Relaxation rate of a facilitated spin chain with a softened constraint

In equilibrium the sites of an infinite chain independently hold 0 or 1, with probabilities 1/5 and 4/5. Site i is redrawn at rate 1 if at least one of the sets {i − 2, i − 1} and {i + 1, i + 2} holds only 1's, and at rate 1/10 otherwise. Bound the generator's gap Δ.

All bounds are rounded outwards (lower ones down, upper ones up). The percentage width comes from the printed bounds, as does the percentage after “at least”, which is rounded down.

Minus the generator is H = Σhᵢ, where hᵢ = g(1 − average over site i), and the rate g depends on the context, which is written with a dot for that site. Comparison with independent sites gives Δ ≥ 1/10.

On 2 free sites (in parentheses) between fixed ones, the nonzero blocks of H are
00(00,01,10,11)00 (and 3 more with this spectrum): [[8,−4,−4,0], [−1,5,0,−4], [−1,0,5,−4], [0,−1,−1,2]]/50, eigenvalues 0, 1/10 (×2), 1/5
00(00,01,10,11)10 (and 3 more with this spectrum): [[8,−4,−4,0], [−1,41,0,−40], [−1,0,5,−4], [0,−10,−1,11]]/50, characteristic polynomial x(10x − 1)(500x² − 600x + 91), eigenvalues 0, 1/10, (30 − √445)/50, (30 + √445)/50
00(00,01,10,11)11 (and 5 more with this spectrum): [[44,−40,−4,0], [−10,50,0,−40], [−1,0,41,−40], [0,−10,−10,20]]/50, characteristic polynomial x(x − 1)(50x² − 105x + 46), eigenvalues 0, (21 − √73)/20, 1, (21 + √73)/20
01(00,01,10,11)10: [[8,−4,−4,0], [−1,41,0,−40], [−1,0,41,−40], [0,−10,−10,20]]/50, characteristic polynomial x(50x − 41)(50x² − 69x + 10), eigenvalues 0, 0.165, 41/50, 1.22
11(00,01,10,11)11: [[8,−4,−4,0], [−1,5,0,−4], [−1,0,5,−4], [0,−1,−1,2]]/5, eigenvalues 0, 1 (×2), 2

On 3 free sites, the slowest blocks of H are
00(000,001,010,011,100,101,110,111)00 (and 3 more with this spectrum): [[12,−4,−4,0,−4,0,0,0], [−1,9,0,−4,0,−4,0,0], [−1,0,9,−4,0,0,−4,0], [0,−1,−1,42,0,0,0,−40], [−1,0,0,0,9,−4,−4,0], [0,−1,0,0,−1,6,0,−4], [0,0,−1,0,−1,0,42,−40], [0,0,0,−10,0,−1,−10,21]]/50, characteristic polynomial x(10x − 1)(5x − 1)(1250x² − 1275x + 187)(12500x³ − 21000x² + 7405x − 687), eigenvalues 0, 1/10, 0.153, 0.178, 1/5, …
00(000,001,010,011,100,101,110,111)10 (and 3 more with this spectrum): [[12,−4,−4,0,−4,0,0,0], [−1,45,0,−40,0,−4,0,0], [−1,0,9,−4,0,0,−4,0], [0,−10,−1,51,0,0,0,−40], [−1,0,0,0,9,−4,−4,0], [0,−1,0,0,−1,42,0,−40], [0,0,−1,0,−1,0,42,−40], [0,0,0,−10,0,−10,−10,30]]/50, eigenvalues 0, 0.154, 0.178, 0.271, 0.619, …

A short certificate, checked exactly, is M = 0.5{h₁,h₂} + 0.5{h₂,h₃} + {h₁,h₃} + ΣᵢΣ_P aᵢ(P) g(P) Pᵢ ≥ 0, where h = Σg(P) P, with one projector P for each context:
context | g | a₁, a₂, a₃ | g − Σa
00·00, 10·00 | 1/10 | 0, −0.05, −0.01 | 0.16
00·01, 01·00 | 1/10 | 0, 0, −0.06 | 0.16
00·10 | 1/10 | −0.05, 0, −0.01 | 0.16
00·11 | 1 | 0.5, 0.2, 0.14 | 0.16
01·01 | 1/10 | 0.24, −0.25, −0.05 | 0.16
01·10 | 1/10 | −0.05, 0.01, −0.02 | 0.16
01·11 | 1 | 0.45, 0.17, 0.22 | 0.16
10·01 | 1/10 | 0, −0.2, 0.14 | 0.16
10·10 | 1/10 | −0.06, −0.25, 0.25 | 0.16
10·11 | 1 | 0.5, 0.14, 0.2 | 0.16
11·00, 11·01 | 1 | 0.2, 0.15, 0.49 | 0.16
11·10 | 1 | 0.22, 0.17, 0.45 | 0.16
11·11 | 1 | 0.3, 0.2, 0.34 | 0.16
The anticommutators have total weight 1 at each distance up to 2, as in H², and farther terms commute and have products ≥ 0. So the translates of M add up to at most H² − 0.16H, and Δ ≥ 0.16.

Upper bounds. A test function Σₓe^(ikx)uₓ gives Δ ≤ f/S, its Dirichlet form over its variance, per site. Below, [w] is 1 where the string w occurs and 0 elsewhere. For u = [000] at k = 0, f sums probability × rate × |change|² over one direction of each move that contributes: 00(1→0)00 4/3125 × 1/50 × 9; 00(1→0)01 16/3125 × 1/50 × 4; 00(1→0)10 16/3125 × 1/50 × 1; 00(1→0)11 64/3125 × 1/5 × 1; 10(1→0)00 16/3125 × 1/50 × 4; 10(1→0)01 64/3125 × 1/50 × 1; 01(1→0)00 16/3125 × 1/50 × 1; 11(1→0)00 64/3125 × 1/5 × 1. S is the Fourier sum of the covariances at all distances, and both come from unrounded values. The best few distinct bounds from each length of string, with k the best multiple of π/2 or π/3 for each u:
u | mean | covariance at distance 0, 1, … | k | S | f | Δ ≤
[0] | 1/5 | 4/25 | 0 | 4/25 | 0.1413 | 0.884
[00] | 1/25 | 24/625, 4/625 | 0 | 32/625 | 696/15625 | 87/100
[01] | 4/25 | 84/625, −16/625 | π | 116/625 | 0.1833 | 0.988
[000] | 1/125 | 124/15625, 24/15625, 4/15625 | 0 | 36/3125 | 154/15625 | 77/90
[010] | 4/125 | 484/15625, −16/15625, 64/15625 | π | 644/15625 | 0.0361 | 0.876
[0000] | 1/625 | 0.00160, 0.000317, 24/390625, 4/390625 | 0 | 928/390625 | 4224/1953125 | 132/145
[01010] | 16/3125 | 0.00509, −0.0000262, 0.000793, −0.0000262, … | π | 0.006994 | 0.006468 | 0.925
[000000] | 1/15625 | 0.0000640, 0.0000128, 2.56×10⁻⁶, 5.08×10⁻⁷, … | 0 | 0.0000959 | 0.000102 | 1.07
Optimizing u on 2, 3, 7, 9 sites (2, 4, 64, 256 parameters, 0.7 s) gives Δ ≤ 0.794, 0.689, 0.531, 0.519 at k = 0.

Lower bounds. Let εₘ be the least nonzero level of m consecutive terms with the worst fixed boundary. Terms more than 2 apart commute, so their products are ≥ 0, and ‖h‖ ≤ 1. Squaring the block and adding its translates, as Knabe did, then gives Δ ≥ (mεₘ − 2²)/(m − 2), which no length below makes positive. More flexibly, a semidefinite program makes Σᵢⱼhᵢhⱼ/(m − |i − j|) − γΣhᵢ/m + Y⊗1 − 1⊗Y ≥ 0 on the block, where Y acts on the excited states of m − 1 terms, within each class of strings that they connect. Over all translates Y cancels and only distant products are missing, so H² ≥ γH and Δ ≥ γ.
m | largest matrix | εₘ ≥ | that boundary | unknowns in Y | γ | seconds
3 | 8 | 1/10 | 00…00 | 96 | 0.194 | 0.09
4 | 16 | 0.1509 | 00…00 | 448 | 0.225 | 0.2
5 | 32 | 0.1625 | 00…00 | 1920 | 0.331 | 2
6 | 64 | 0.2099 | 00…00 | 7936 | 0.374 | 94
7 | 128 | 0.2286 | 00…00 | – | not run | 0.1
8 | 256 | 0.2695 | 00…00 | – | not run | 0.6

What mattered at m = 5. Each version of that inequality is limited by a worst block state (uncertified), whose products at distance 0, 1, … add up to about the best γ, in units of its energy. With Y = 0 it has <1, 49, 2, 49, <1% of its energy on successive terms (averaged over degenerate states), whereas Y forces equal shares.
version | % of its energy in the leading contexts | products by distance | γ
Y = 0 | 01·10: 56.8, 00·10: 15.5, 01·00: 15.5, 00·00: 3.2, the rest: 9.0 | 0.158, −0.024, 0.051, 0.002, ≈0 | 0.186
no products beyond distance 2 | 01·01: 17, 10·10: 17, 01·10: 16, 00·10: 15, the rest: 35 | 0.172, −0.003, 0.028 | 0.198
full | 01·10: 25, 00·10: 14, 01·00: 14, 01·01: 13, the rest: 34 | 0.233, −0.030, 0.003, 0.062, 0.064 | 0.331

So 0.374 ≤ Δ ≤ 0.519, a width of 28% of the upper bound. The level ε₈ ≤ 0.2696, with 2, 21, 10, 17, 17, 10, 21, 2% of its energy on successive terms (averaged over its degenerate states), lies at least 27% below Δ: the ends put it inside the bulk gap.